22 free fermions in a hexomino

· A · ·
B C D E
· F · ·

A to F are unit squares. Spinless fermions fill the lowest 22 levels λₙ of the continuum −∇² in their union, which has hard walls. Bound each level and the total energy. Which level is sin πx sin πy?

Bounds are rounded outwards (lower ones down, upper ones up). Gaps and percentages come from the printed bounds.

With area 6, the Li–Yau bound on the sum is 2π×22²/6 ≥ 506.8. Cutting the region into rectangles, and freeing each side that isn't entirely wall, lowers every level. A rectangle's levels are π² times the sum of (half-waves/length)² along x and y:

piece | size | hard on | levels/π²
A | 1×1 | left, right, top | 1 + (1/2)² = 5/4; 1 + (3/2)² = 13/4; 2² + (1/2)² = 17/4; too high: 2² + (3/2)² = 25/4
B | 1×1 | left, bottom, top | (1/2)² + 1 = 5/4; (3/2)² + 1 = 13/4; (1/2)² + 2² = 17/4; too high: (3/2)² + 2² = 25/4
C | 1×1 | no side | 0 + 0 = 0; 0 + 1 = 1; 1 + 0 = 1; 1 + 1 = 2; 0 + 2² = 4; 2² + 0 = 4; 1 + 2² = 5; 2² + 1 = 5; too high: 2² + 2² = 8
DE | 2×1 | right, bottom, top | (1/4)² + 1 = 17/16; (3/4)² + 1 = 25/16; (5/4)² + 1 = 41/16; (1/4)² + 2² = 65/16; (7/4)² + 1 = 65/16; (3/4)² + 2² = 73/16; too high: (5/4)² + 2² = 89/16
F | 1×1 | left, right, bottom | 1 + (1/2)² = 5/4; 1 + (3/2)² = 13/4; 2² + (1/2)² = 17/4; too high: 2² + (3/2)² = 25/4

Hard partitions raise every level:

piece | size | levels/π²
A, F | 1×1 | 1 + 1 = 2; 1 + 2² = 5; 2² + 1 = 5; too high: 2² + 2² = 8
BCDE | 4×1 | (1/4)² + 1 = 17/16; (1/2)² + 1 = 5/4; (3/4)² + 1 = 25/16; 1 + 1 = 2; (5/4)² + 1 = 41/16; (3/2)² + 1 = 13/4; (1/4)² + 2² = 65/16; (7/4)² + 1 = 65/16; (1/2)² + 2² = 17/4; (3/4)² + 2² = 73/16; 1 + 2² = 5; 2² + 1 = 5; (5/4)² + 2² = 89/16; (9/4)² + 1 = 97/16; (3/2)² + 2² = 25/4; (7/4)² + 2² = 113/16; too high: (5/2)² + 1 = 29/4

Crouzeix–Raviart levels μₙ on triangles of diameter at most h give 1/λₙ ≤ 1/μₙ + (0.1893h)² (Liu). This proves λ₂₅ ≥ 68.7, which lets the Lehmann–Goerisch method turn 24 piecewise polynomial Ritz functions into lower bounds. Level by level, there are four lower bounds and two upper ones:

n | ≥ cut | ≥ enclosing 4×3 box | ≥ Liu | ≥ Lehmann | ≤ Ritz | ≤ partitioned
1 | 0 | 1.71 | 6.53 | 6.6013 | 6.6014 | 10.49
2 | 9.86 | 3.56 | 11.59 | 11.6325 | 11.6326 | 12.34
3 | 9.86 | 5.00 | 13.52 | 13.6087 | 13.6088 | 15.43
4 | 10.48 | 6.64 | 14.45 | 14.5383 | 14.5385 | 19.74
5 | 12.33 | 6.85 | 16.58 | 16.6471 | 16.6472 | 19.74
6 | 12.33 | 9.93 | 19.64 | 19.7392 | 19.7393 | 19.74
7 | 12.33 | 10.48 | 23.95 | 24.1307 | 24.1308 | 25.30
8 | 15.42 | 10.96 | 25.49 | 25.7098 | 25.7099 | 32.08
9 | 19.73 | 12.33 | 30.41 | 30.6408 | 30.6410 | 40.10
10 | 25.29 | 14.25 | 35.57 | 35.8702 | 35.8703 | 40.10
11 | 32.07 | 15.42 | 36.31 | 36.8619 | 36.8623 | 41.95
12 | 32.07 | 16.51 | 39.70 | 40.1163 | 40.1165 | 45.04
13 | 32.07 | 18.16 | 41.26 | 41.5938 | 41.5941 | 49.35
14 | 39.47 | 19.73 | 44.03 | 44.4687 | 44.4690 | 49.35
15 | 39.47 | 19.80 | 44.08 | 44.5208 | 44.5212 | 49.35
16 | 40.09 | 20.01 | 46.57 | 47.0285 | 47.0289 | 49.35
17 | 40.09 | 23.09 | 48.81 | 49.3477 | 49.3482 | 49.35
18 | 41.94 | 23.30 | 48.81 | 49.3477 | 49.3482 | 49.35
19 | 41.94 | 25.29 | 51.25 | 51.9176 | 51.9181 | 54.90
20 | 41.94 | 26.59 | 57.68 | 58.5339 | 58.5348 | 59.84
21 | 45.03 | 27.41 | 57.94 | 58.6980 | 58.6994 | 61.69
22 | 49.34 | 28.03 | 61.44 | 62.3148 | 62.3180 | 69.71

Below, bracketing sums the cut and partitioned columns, and the finer Liu row and the last row sum theirs. The other rows are separate runs. Rows with a polynomial degree use Lehmann–Goerisch and Ritz, on meshes that are plain or graded towards the re-entrant corners. Liu's totals are compared with the last upper bound.

method | size | total ≥ | total ≤ | gap/upper | time
bracketing | 5 and 3 pieces | 603 | 865 | 30% | –
Liu, h = 0.25 | 548 edges | 675.6 | – | 14% | 50 ms
Liu, h = 0.063 | 9104 edges | 775.6 | – | 1.1% | 1.3 s
degree 2 | 165 functions | no bound, as Ritz value 24 is 69.70 | 810.2 | – | 9 ms
degree 3 | 391 functions | 773 | 787 | 1.8% | 30 ms
degree 3, graded | 799 functions | 778.0 | 785.5 | 0.95% | 80 ms
degree 5, graded | 3451 functions | 783.868 | 783.879 | 0.0014% | 0.3 s

The function sin πx sin πy vanishes on every grid line, so 2π² = 19.739… is an exact level. Only the enclosure of λ₆ contains it, so it is that level, and simple. It has 6 nodal domains, which is all that Courant's theorem allows.